Pairing of 28 active neutrons in the orbits above ¹⁰⁰Sn: quasi-spin bounds

Above a frozen core, the model keeps five levels (d5/2, g7/2, s1/2, d3/2, h11/2) at ε = 0, 0.2, 2.4, 2.6, 3 MeV, with room for Ω = 3, 4, 1, 2, 6 time-reversed pairs. All 28 neutrons are paired (seniority 0). With p_j pairs in level j, and S₊ = Σ S_j₊ creating a pair in any state,
H = 0.4 p₂ + 4.8 p₃ + 5.2 p₄ + 6 p₅ − G S₊S₋, G = 1 MeV.
Bound the lowest energy E in this sector.

Bounds are rounded outwards (lower ones down, upper ones up), and the terms that go into them to the safe side. Gaps come from the printed numbers, unless stated otherwise.

The levels are quasi-spins 3/2, 2, 1/2, 1, 3, with S_j₊S_j₋ = p_j(Ω_j − p_j + 1). The Fermi sea p = (3, 4, 1, 2, 4) gives E ≤ 40.8 − 1·(3·1 + 4·1 + 1·1 + 2·1 + 4·3) = 18.8. The total quasi-spin is ≤ 8, so its Casimir gives S₊S₋ ≤ 14·3 = 42 and E ≥ 40.8 − 1·42 = −1.2. The state φ that attains 42 fills each level to 7/8, and has energy (7/8)·52.8 − 42 ≤ 4.20.

Cauchy–Schwarz. Here the hole ordering S₊S₋ = S₋S₊ + 12 does better. With weights w = 0.152, 0.207, 0.067, 0.138, 0.436 of sum 1, S₋S₊ ≤ Σ S_j₋S_j₊/w_j, so H ≥ Σ f_j(p_j) − 12 with convex f_j:
f₁ = −(1/0.152)(p + 1)(3 − p), increments −6.58, 6.58, 19.74
f₂ = 0.4 p − (1/0.207)(p + 1)(4 − p), increments −9.26, 0.40, 10.06, 19.72
f₃ = 4.8 p − (1/0.067)(p + 1)(1 − p), increments 19.73
f₄ = 5.2 p − (1/0.138)(p + 1)(2 − p), increments 5.20, 19.69
f₅ = 6 p − (1/0.436)(p + 1)(6 − p), increments −3.17, 1.41, 6.00, 10.59, 15.17, 19.76
The 14 smallest increments end at 19.73 (next: 19.74) and give p = (2, 4, 1, 2, 5), so E ≥ −19.737 + 1.6 + 4.8 + 10.4 + 16.238 − 12 ≥ 1.30.

Schur complement. The state φ draws 14 of 16 places without replacement, so its energy variance is (14·2/15)·[293.76/16 − (52.8/16)²] ≤ 13.944. Orthogonal to φ the quasi-spin is ≤ 7, so S₊S₋ ≤ 13·2 and H ≥ 40.8 − 1·26 = 14.8. The lower root of (4.2 − E)(14.8 − E) = 13.944 gives E ≥ 3.016.

Two-level pieces. Write H as a sum of four pieces, each with one step of the spectrum and a share of G, so that E is at least the sum of their minima. With q pairs above level k, a piece is tridiagonal in q, for two quasi-spins that Perron–Frobenius makes maximal.
k | piece | quasi-spins | q | lowest ≥
1 | 0.4 q − 0.04 S₊S₋ | 3/2, 13/2 | 11 to 13 | 2.818
2 | 4.4 q − 0.74 S₊S₋ | 7/2, 9/2 | 7 to 9 | 2.864
3 | 0.4 q − 0.07 S₊S₋ | 4, 4 | 6 to 8 | −0.206
4 | 0.8 q − 0.15 S₊S₋ | 5, 3 | 4 to 6 | −2.223
Piece 1 has diagonal (2.96, 3.68, 4.56) and off-diagonal −0.04·(√72, √52). Shifted by −2.818, its pivots are 0.142, 0.0507, 0.10 > 0.
Piece 2 has diagonal (10.08, 14.48, 21.84) and off-diagonal −0.74·(√112, √108). Shifted by −2.864, its pivots are 7.22, 3.12, 0.00033 > 0.
Piece 3 has diagonal (0.58, 0.84, 1.38) and off-diagonal −0.07·(√112, √112). Shifted by 0.206, its pivots are 0.786, 0.348, 0.0080 > 0.
Summing all four, E ≥ 3.253.

Barta. No off-diagonal element of H is positive, so E is at least the least local energy Hψ/ψ of any ψ > 0. With the amplitude Π x_j^p_j on each placement of the 14 pairs, Hψ/ψ = Σ 2ε_j p_j − G[14 + (Σ p_j/x_j)(Σ (Ω_j − p_j) x_j)]. For x = 1, 0.9797, 0.7569, 0.7366, 0.696, the five lowest of the 14 fillings p and the highest are
(3, 4, 1, 0, 6): 42.4 − 1·(14 + 17.02476·1.4732) ≥ 3.3191
(3, 4, 0, 1, 6): 42.8 − 1·(14 + 17.06117·1.4935) ≥ 3.3191
(1, 4, 1, 2, 6): 52.8 − 1·(14 + 17.73993·2) ≥ 3.3201
(2, 3, 1, 2, 6): 52.4 − 1·(14 + 17.71921·1.9797) ≥ 3.3212
(3, 2, 1, 2, 6): 52 − 1·(14 + 17.69849·1.9594) ≥ 3.3215
(2, 4, 1, 2, 5): 46.8 − 1·(14 + 17.30315·1.696) ≥ 3.4538
So E ≥ 3.3191.

The projected BCS state (S₁₊ + 0.98 S₂₊ + 0.75 S₃₊ + 0.73 S₄₊ + 0.69 S₅₊)¹⁴|0⟩/14! has a squared norm of about 0.472, the t¹⁴ coefficient of (1 + t)³ (1 + 0.9604 t)⁴ (1 + 0.5625 t) (1 + 0.5329 t)² (1 + 0.4761 t)⁶. It has ⟨p⟩ ≈ 2.76, 3.66, 0.860, 1.71, 5.02 and, from unrounded values, Σ 2ε_j⟨p_j⟩ ≤ 44.57064 and ⟨S₊S₋⟩ ≥ 41.19947, so E ≤ 44.57064 − 1·41.19947 ≤ 3.3712. Barta's least and greatest local energies Hψ/ψ for a converged ψ > 0 (14 components, 20 ms) give 3.3708 ≤ E ≤ 3.3709, with ⟨p⟩ ≈ 2.75, 3.66, 0.860, 1.71, 5.02. That upper bound is a gain of 15.4291 MeV on the sea, of which this projected state misses 0.0019%.

The column G = 1 gives the gap from each lower bound above to 3.3709, as a share of that gain. The other two use their own gains, and retuned, unrounded bounds.
method | G = 0.25 | G = 1 | G = 4 | time
Casimir | 135% | 30% | 6.9% | <1 ms
Cauchy–Schwarz | 12% | 13% | 11% | 50 ms
Schur | 92% | 2.3% | 0.028% | <1 ms
two-level pieces | 12% | 0.76% | 0.042% | 80 ms
Barta | 2.9% | 0.34% | 0.020% | 20 ms